Quantum Max Cut on a ring of 11 with third-neighbour bonds

On 11 qubits, hᵢⱼ = (1 − SWAPᵢⱼ)/2 projects on a singlet. Bound the top eigenvalue λ of Σ hᵢⱼ over the 22 edges 1–2, 1–4, 1–9, 1–11, 2–3, 2–5, 2–10, 3–4, 3–6, 3–11, 4–5, 4–7, 5–6, 5–8, 6–7, 6–9, 7–8, 7–10, 8–9, 8–11, 9–10, 10–11.

Bounds are rounded outwards (lower ones down, upper ones up). Percentages come from the printed bounds, and the share of λ that the matching achieves is rounded down.

Any state's score bounds λ from below. A maximum cut, {1,3,5,7,9,11} | {2,4,6,8,10}, misses 1–9, 1–11, 2–10, 3–11, and scores 18/2 as a product state. Singlets on the matching 1–11, 2–10, 3–6, 4–7, 5–8 leave 1/4 on the other edges, and score 5 + 17/4 = 9.25.

From above, a star of d edges has Σh ≤ (d+1)/2, so the positive parts of 2⟨h⟩ − 1 form a fractional matching. Its dual, yᵢ + yⱼ ≥ 1 with y = 1/2 on every vertex, gives λ ≤ (22 + 5.5)/2 = 13.75.

Squares of Hermitian operators are nonnegative, and expand by h² = h and {hᵢⱼ, hᵢₖ} = (hᵢⱼ + hᵢₖ − hⱼₖ)/2. Images are under the 22 symmetries generated by (1 2)(3 11)(4 10)(5 9)(6 8) and (1 11 10 9 8 7 6 5 4 3 2).
  (5 − 2(h₁,₂ + h₁,₄ + h₁,₉ + h₁,₁₁))² = 25 − 10(h₁,₂ + h₁,₄ + h₁,₉ + h₁,₁₁) − 2(h₂,₄ + h₂,₉ + h₂,₁₁ + h₄,₉ + h₄,₁₁ + h₉,₁₁), weight 1, 11 images
The weighted sum is ≥ 0, with constant 11×25 = 275. Dropping non-edges, each coefficient of −h should reach 20:
  11 edges like 1–2: 2×10 = 20
  11 edges like 1–4: 2×10 = 20
So λ ≤ 275/20 = 13.75.

Diagonalization certifies 12.2357 ≤ λ ≤ 12.2358. Measured from the lower end, the stars are 12% off and these squares 12%. At level k of a hierarchy, a semidefinite program finds the best sum of squares of degree-k polynomials in Paulis or swaps:
  Pauli level 1 (5 moments): λ ≤ 18.8185, 54% off
  swap level 1 (65 moments): λ ≤ 12.7573, 4.3% off
  Pauli level 2 (65 moments): λ ≤ 12.6385, 3.3% off
  swap level 1 plus products of two edges (377 moments, 1 s): λ ≤ 12.2569, 0.17% off

Uncertified ⟨h⟩ at swap level 1 (in brackets, one of several top eigenstates, symmetrized), for one edge of each symmetry class: 0.64 (0.62) on 1–2, 0.52 (0.49) on 1–4. The relaxation puts 17.868 on the 55 pairs within {1…11}, where a total spin ≥ 1/2 allows (11 − 1)(11 + 3)/8 = 17.5. That constraint alone gives 12.5540, closing 39% of the gap.

Total spin 11/2 scores 0. For each lower total spin S, the top eigenvalue, and its bound from swap level 1 with ⟨hS²⟩ = S(S+1)⟨h⟩ imposed:
  S = 9/2, irrep [10,1], dimension 11 − 1 = 10: 3.614; bound 3.688
  S = 7/2, irrep [9,2], dimension 55 − 11 = 44: 6.708; bound 7.037
  S = 5/2, irrep [8,3], dimension 165 − 55 = 110: 9.176; bound 9.673
  S = 3/2, irrep [7,4], dimension 330 − 165 = 165: 11.013; bound 11.498
  S = 1/2, irrep [6,5], dimension 462 − 330 = 132: 12.236; bound 12.531
Only S = 1/2 has a bound reaching λ.

By the printed squares alone, the matching achieves 9.25/13.75 ≥ 67.2% of λ. With an integral matching the star formula would read (22 + 5)/2 = 13.5, which the squares miss but diagonalization confirms.